Exactly solvable pieces for the spin-1 Heisenberg model on the frustrated bilayer triangular lattice, J = (1/4, 1/2, 1)

Spins 1 sit on the infinite frustrated bilayer triangular lattice. Its 2D cell has two sites (A1, A2), and A1(1,0) is A1 shifted by (1,0) cells. Each cell's 13 bonds form three symmetry classes:
class 1, J₁ = 1/4: A1–A1(1,0), A1–A1(0,1), A1–A1(1,−1), A2–A2(1,0), A2–A2(0,1), A2–A2(1,−1) (in a layer, making separate nets)
class 2, J₂ = 1/2: A1–A2 (rungs, making dimers)
class 3, J₃ = 1: A1–A2(1,0), A1–A2(−1,0), A1–A2(0,1), A1–A2(0,−1), A1–A2(1,−1), A1–A2(−1,1) (diagonals between the layers, making a connected net)
H = Σ J Sᵢ·Sⱼ counts each bond once, with ħ = 1. Bound the ground-state energy per site, e.

Decimal bounds are rounded outwards (lower ones down, upper ones up). Gaps and percentages come from the printed numbers.

Let cₖ be the mean of ⟨S·S⟩ over class k. The classes have 3, 1/2 and 3 bonds per site, so e = (3/4)c₁ + (1/4)c₂ + 3c₃. An operator inequality on a small piece, averaged over its symmetry copies, constrains c₁, c₂ and c₃ in any state. Minimizing e under such constraints gives a lower bound. A piece's sites are numbered as listed, and a sum of spins shares its letter with its quantum number.

Single bonds allow −2 ≤ c₁, c₂, c₃ ≤ 1, so e ≥ −8, with the optimum c = (−2, −2, −2).

Stars.
(a) On the six-arm star {A1, A2(1,0), A2(−1,0), A2(0,1), A2(0,−1), A2(1,−1), A2(−1,1)}, K = S₂+…+S₇ and T = S₁+K give S₁·K = (1/2)T(T+1) − (1/2)K(K+1) − 1, with minimum −7 at (K, T) = (6, 5) (next −6 at (5, 4), then −5 at (4, 3)). Its six bonds of class 3 give 6c₃ ≥ −7, which the last optimum's −12 violates.
(b) On the seven-arm star {A1, A2, A2(1,0), A2(−1,0), A2(0,1), A2(0,−1), A2(1,−1), A2(−1,1)}, K = S₂+…+S₈ and T = S₁+K give S₁·K = (1/2)T(T+1) − (1/2)K(K+1) − 1, with minimum −8 at (K, T) = (7, 6) (next −7 at (6, 5), then −6 at (5, 4)). Its bonds 1–2 (class 2) and 1–3, 1–4, 1–5, 1–6, 1–7, 1–8 (class 3) give c₂ + 6c₃ ≥ −8, which the last optimum's −14 violates.
(c) On the twelve-arm star {A1, A1(1,0), A1(−1,0), A1(0,1), A1(0,−1), A2(1,0), A2(−1,0), A2(0,1), A2(0,−1), A1(1,−1), A1(−1,1), A2(1,−1), A2(−1,1)}, K = S₂+…+S₁₃ and T = S₁+K give S₁·K = (1/2)T(T+1) − (1/2)K(K+1) − 1, with minimum −13 at (K, T) = (12, 11) (next −12 at (11, 10), then −11 at (10, 9)). Its six class-1 and six class-3 bonds give 6c₁ + 6c₃ ≥ −13, which the last optimum's −24 violates.
By (a), (b) and (c), e = (1/8)(6c₃) + (1/4)(c₂ + 6c₃) + (1/8)(6c₁ + 6c₃) ≥ −7/8 − 2 − 13/8 = −9/2, now at c = (−1, −1, −7/6).

Simplices.
(d) On the 6-site simplex {A1, A2, A1(1,0), A1(0,1), A2(1,0), A2(0,1)}, T = S₁+…+S₆ gives (the sum of all pairs' products among S₁, S₂, S₃, S₄, S₅, S₆) = (1/2)T(T+1) − 6, with minimum −6 at T = 0 (next −5 at 1, then −3 at 2). Its six class-1, three class-2 and six class-3 bonds give 6c₁ + 3c₂ + 6c₃ ≥ −6, which the last optimum's −16 violates.
By c₂ ≤ 1, (a) and (d), e = (1/8)(−c₂) + (3/8)(6c₃) + (1/8)(6c₁ + 3c₂ + 6c₃) ≥ −1/8 − 21/8 − 3/4 = −7/2, now at c = (−1/3, 1, −7/6).

Complete multipartite pieces gain nothing, as c = (−1/3, 1, −7/6) still satisfies all 29 inequalities kept for these pieces, which aren't listed here.

Pieces with weighted inner bonds.
(e) On the three-triangle windmill {A1, A2(1,0), A2(0,1), A2(−1,0), A2(−1,1), A2(0,−1), A2(1,−1)}, K = S₂+S₃, L = S₄+S₅, M = S₆+S₇, N = K+L+M and T = S₁+N give 2S₁·N + S₆·S₇ + S₄·S₅ + S₂·S₃ = T(T+1) − N(N+1) + (1/2)M(M+1) + (1/2)L(L+1) + (1/2)K(K+1) − 8, with minimum −11 at (K, L, M, N, T) = (1, 1, 1, 3, 2), (1, 1, 2, 4, 3), (1, 2, 2, 5, 4) and (2, 2, 2, 6, 5) (next −10), up to swapping like groups of sites. Its bonds 2–3, 4–5, 6–7 (class 1) and 1–2, 1–3, 1–4, 1–5, 1–6, 1–7 (class 3), counted with their weights, give 3c₁ + 12c₃ ≥ −11, which the last optimum's −15 violates.
(f) On the 8-site piece {A1, A2(0,1), A2, A2(−1,1), A2(1,0), A2(1,−1), A2(−1,0), A2(0,−1)}, K = S₃+S₄, L = S₅+S₆, M = S₇+S₈, N = S₂+K+L+M and T = S₁+N give 2S₁·N + S₇·S₈ + S₅·S₆ + S₃·S₄ = T(T+1) − N(N+1) + (1/2)M(M+1) + (1/2)L(L+1) + (1/2)K(K+1) − 8, with minimum −13 at (K, L, M, N, T) = (1, 1, 1, 4, 3), (1, 1, 2, 5, 4), (1, 2, 2, 6, 5) and (2, 2, 2, 7, 6) (next −12), up to swapping like groups of sites. Its bonds 3–4, 5–6, 7–8 (class 1), 1–3 (class 2) and 1–2, 1–4, 1–5, 1–6, 1–7, 1–8 (class 3), counted with their weights, give 3c₁ + 2c₂ + 12c₃ ≥ −13, which the last optimum's −13 just meets.
By (e) and (f), e = (1/8)(3c₁ + 12c₃) + (1/8)(3c₁ + 2c₂ + 12c₃) ≥ −11/8 − 13/8 = −3, now at c = (97/153, −1, −329/306).

Trial states give upper bounds.
Put A2 down and A1 up in every cell. Then 0 of 6, 1 of 1 and 6 of 6 bonds are antiparallel, so c = (1, −1, −1) and e ≤ −5/2 = −2.5.
On each antiparallel bond of class 3, with i up and j down, now apply exp(−2iθ SˣᵢSʸⱼ), and write s = sin θ, u = cos θ. These gates commute, and a partner of spin S shortens a site's mean spin by u^(2S). Summing 2S over a site's partners gives m = 12. With g = uᵐ⁻¹, a gated bond's ⟨S·S⟩ is multiplied by gᵢgⱼ + s(gᵢ + gⱼ), and any other's by u^(2S) for each partner that its ends don't share:
  c₁ = u¹⁶
  c₂ = −u²⁴
  c₃ = −u²² − 2su¹¹
At s = 0.09, c ≈ (0.93701, −0.90702, −1.08655) and e ≤ −2.7836.

Each row keeps the pieces above it, except in the last column. Gaps run from the exact fractions above to the −2.7836 of the gated state, relative to its magnitude.
pieces added | inequalities kept for these pieces (the strongest for each left side) | e ≥ | gap | e ≥ from these and single bonds
single bonds | 6 | −8.0000 | 187% | −8.0000
stars | 13 | −4.5000 | 62% | −4.5000
simplices | 6 | −3.5000 | 26% | −5.2500
complete multipartite pieces | 29 | −3.5000 | 26% | −4.6250
pieces with weighted inner bonds | 1872 | −3.0000 | 7.8% | −3.0000
The last column also rests on:
  c₁ + 2c₃ ≥ −3, from equal weights on the triangle {A1, A2(1,0), A2(0,1)}
  4c₃ ≥ −6, from equal weights on the square {A1, A1(1,0), A2(0,1), A2(1,−1)} (opposite corners first)
  4c₁ + 3c₂ + 6c₃ ≥ −8, from equal weights on the complete multipartite graph of 1 + 1 + 2 + 2 sites {A1(0,1), A2(0,1), A1, A1(1,0), A2, A2(1,0)}
  for simplices, e = 2c₃ + (1/4)(c₁ + 2c₃) + (1/12)(6c₁ + 3c₂ + 6c₃) ≥ −4 − 3/4 − 1/2 = −21/4
  for complete multipartite pieces, e = (5/16)(−c₂) + (15/32)(4c₃) + (3/16)(4c₁ + 3c₂ + 6c₃) ≥ −5/16 − 45/16 − 3/2 = −37/8
Of the inequalities kept in all rows together, 1911 aren't printed above, as no bound in the table needs them.

So −3.0000 ≤ e ≤ −2.7836. The gated state leaves slack 0.7724 in (e) and 0.9584 in (f). Multiplied by 1/8 and 1/8, that is 45% and 55% of the gap of 0.2164. With e ≤ −2.7836, single bonds and the lettered inequalities force c₁ ≥ −0.022; −1.866 ≤ c₂ ≤ −0.134; −1.167 ≤ c₃ ≤ −0.911.

Varying J₁ alone also uses:
  15c₁ ≥ −11, from weights 2 (1–2, 1–3, 1–4, 1–5, 1–6, 1–7) and 1 (2–3, 4–5, 6–7) on the three-triangle windmill {A1, A1(1,0), A1(0,1), A1(−1,0), A1(−1,1), A1(0,−1), A1(1,−1)}
  68c₁ + 30c₂ + 68c₃ ≥ −60, from weights 10 (5–6, 5–7, 5–8, 6–7, 6–8, 7–8), 6 (1–5, 1–6, 1–7, 1–8, 2–5, 2–6, 2–7, 2–8, 3–5, 3–6, 3–7, 3–8, 4–5, 4–6, 4–7, 4–8) and 5 (1–2, 3–4) on the 8-site piece {A1(0,1), A2(0,1), A1(1,−1), A2(1,−1), A1, A2, A1(1,0), A2(1,0)}
The bound is then a broken line:
J₁ | optimal c | e ≥
0 to 1/4 | (1, −1, −7/6) | −15/4 + 3J₁
1/4 to 47/120 | (97/153, −1, −329/306) | −709/204 + (97/51)J₁
47/120 to 1 | (−83/153, 1, −239/306) | −427/204 − (83/51)J₁
1 to 2 | (−11/15, 1, −301/510) | −517/340 − (11/5)J₁